Temple's bound with a proved gap for a 12-site piece of the triangular lattice in the Hubbard model

The sites, with one orbital each, lie on a triangular grid:

   1   2   3
 4       5   6
   7   8       9
10  11  12

The 17 nearest-neighbour bonds are 1–2–3, 5–6, 7–8, 10–11–12, 1–4, 2–5, 3–5, 3–6, 4–7, 5–8, 6–9, 7–10, 7–11, 8–11 and 8–12. The Hamiltonian is H = −t Σ hᵢⱼ + U Σ nᵢ↑nᵢ↓, where hᵢⱼ = Σσ (c†ᵢσ cⱼσ + h.c.) hops along a bond. Here t = 1 and U = 2, so energies are in units of t.

With six electrons and total spin 0, this finite lattice model has 15,730 multiplets, with energies E₀ ≤ E₁ ≤ …. We bound E₀ from both sides, using only products of the Hamiltonian with vectors.

Bounds are rounded outwards: lower ones (including Temple's ρ) down, and upper ones (the mean energies) up. Differences and percentages come from the printed numbers.

Temple's inequality says that a state with mean energy m and variance σ² gives E₀ ≥ m − σ²/(ρ − m), provided that m < ρ ≤ E₁. It follows from ⟨(H − E₀)(H − ρ)⟩ ≥ 0. A Ritz value for E₁ is an upper bound, so it can't serve as ρ. But the repulsion is positive, so no level Eⱼ falls as U grows, and at U = 0 all are known. The one-electron levels are −3.2199, −2.6126, −1.4287, −0.8441, −0.4120, 0, 0.5660, 1, 1.3478, 1.5932, 1.7160 and 2.2942. Listing their occupations from the lowest up, the free singlets begin:

level | occupations | energy
E₀ | 222 | −14.5224
E₁ | 2211 | −13.9378
E₂ | 22101 | −13.5057
E₃ | 2202 | −13.3532
E₄ | 221001 | −13.0937
E₅ | 22011 | −12.9211

The free E₁ gives ρ = −13.938, but at U = 2 the best trial state has m = −13.176866, which is above it. So start from E₅ ≥ −12.922 and raise U in steps, with the start and the steps planned from the numerical low spectrum up to the final U. Eⱼ ≥ x means that at most j levels lie below x, so finding i of them in a window under x leaves at most j − i below the window, there and at all larger U. Residuals verify each value to 10⁻⁴ (0.3 s in all, without the planning).

U | known | eigenvalues found below that | conclusion
0.15 | E₅ ≥ −12.922 | −12.9655 | E₄ ≥ −12.966
0.45 | E₄ ≥ −12.966 | −12.9841 | E₃ ≥ −12.985
0.7 | E₃ ≥ −12.985 | −13.0033 | E₂ ≥ −13.004
1.45 | E₂ ≥ −13.004 | −13.0173 | E₁ ≥ −13.018

So ρ = −13.018 is valid at U = 2, whereas such a chain from E₃ or E₄ is estimated to end near −13.42 or −13.15. The trial states are Lanczos vectors grown from the free ground singlet, which has Σ⟨nᵢ↑nᵢ↓⟩ = 0.1478 + 0.0780 + 0.0694 + 0.1143 + 0.0937 + 0.0611 + 0.0809 + 0.0686 + 0.0028 + 0.0151 + 0.0914 + 0.0246 = 0.8477, and so m ≈ −14.5224 + 2×0.8477. The tridiagonal matrix begins with −12.83, −5.41, −3.57, −1.18, −0.90 on its diagonal and 1.48, 2.87, 5.44, 5.87 beside it. Lehmann's bound is Temple's for the vector of the same Krylov space that makes it highest. Widths are shares of the 0.350 that m gains in all.

Lanczos steps | m ≥ E₀ | σ² | ρ − m | Temple | width | Lehmann | width
0 | −12.827 | 2.19 | −0.191 | no bound | – | no bound | –
1 | −13.111 | 0.292 | 0.093 | −16.3 | 911% | −15.98 | 820%
2 | −13.145 | 0.117 | 0.127 | −14.07 | 264% | −13.80 | 187%
3 | −13.159 | 0.0546 | 0.141 | −13.55 | 112% | −13.40 | 69%
4 | −13.165 | 0.0430 | 0.147 | −13.46 | 84% | −13.30 | 39%
6 | −13.1728 | 0.01383 | 0.1548 | −13.263 | 26% | −13.210 | 11%
8 | −13.175 | 0.00475 | 0.157 | −13.206 | 8.9% | −13.188 | 3.7%
10 | −13.17633 | 0.00144 | 0.15833 | −13.1855 | 2.6% | −13.1801 | 1.1%
12 | −13.1766 | 0.000590 | 0.1586 | −13.1804 | 1.1% | −13.1780 | 0.40%
15 | −13.176788 | 0.000241 | 0.158788 | −13.1784 | 0.46% | −13.17719 | 0.11%
20 | −13.176866 | 0.000012 | 0.158866 | −13.176942 | 0.022% | −13.176902 | 0.010%

Taking E₀ ≈ −13.176866, after four steps the upper bound is off by 0.012 and Temple's by 0.28. The inequality allows the admixed states to sit at ρ, 0.159 above E₀, while their typical excitation energy σ²/(m − E₀) is 0.0430/0.012 ≈ 3.6. The numerical E₁ ≈ −12.748 in place of ρ would narrow Temple's last bracket by a factor of 2.70. Temple's last bound is −13.176942, and Lehmann's best gives −13.176902 ≤ E₀ ≤ −13.176866. This singlet is nondegenerate, with the next at least 0.158866 higher.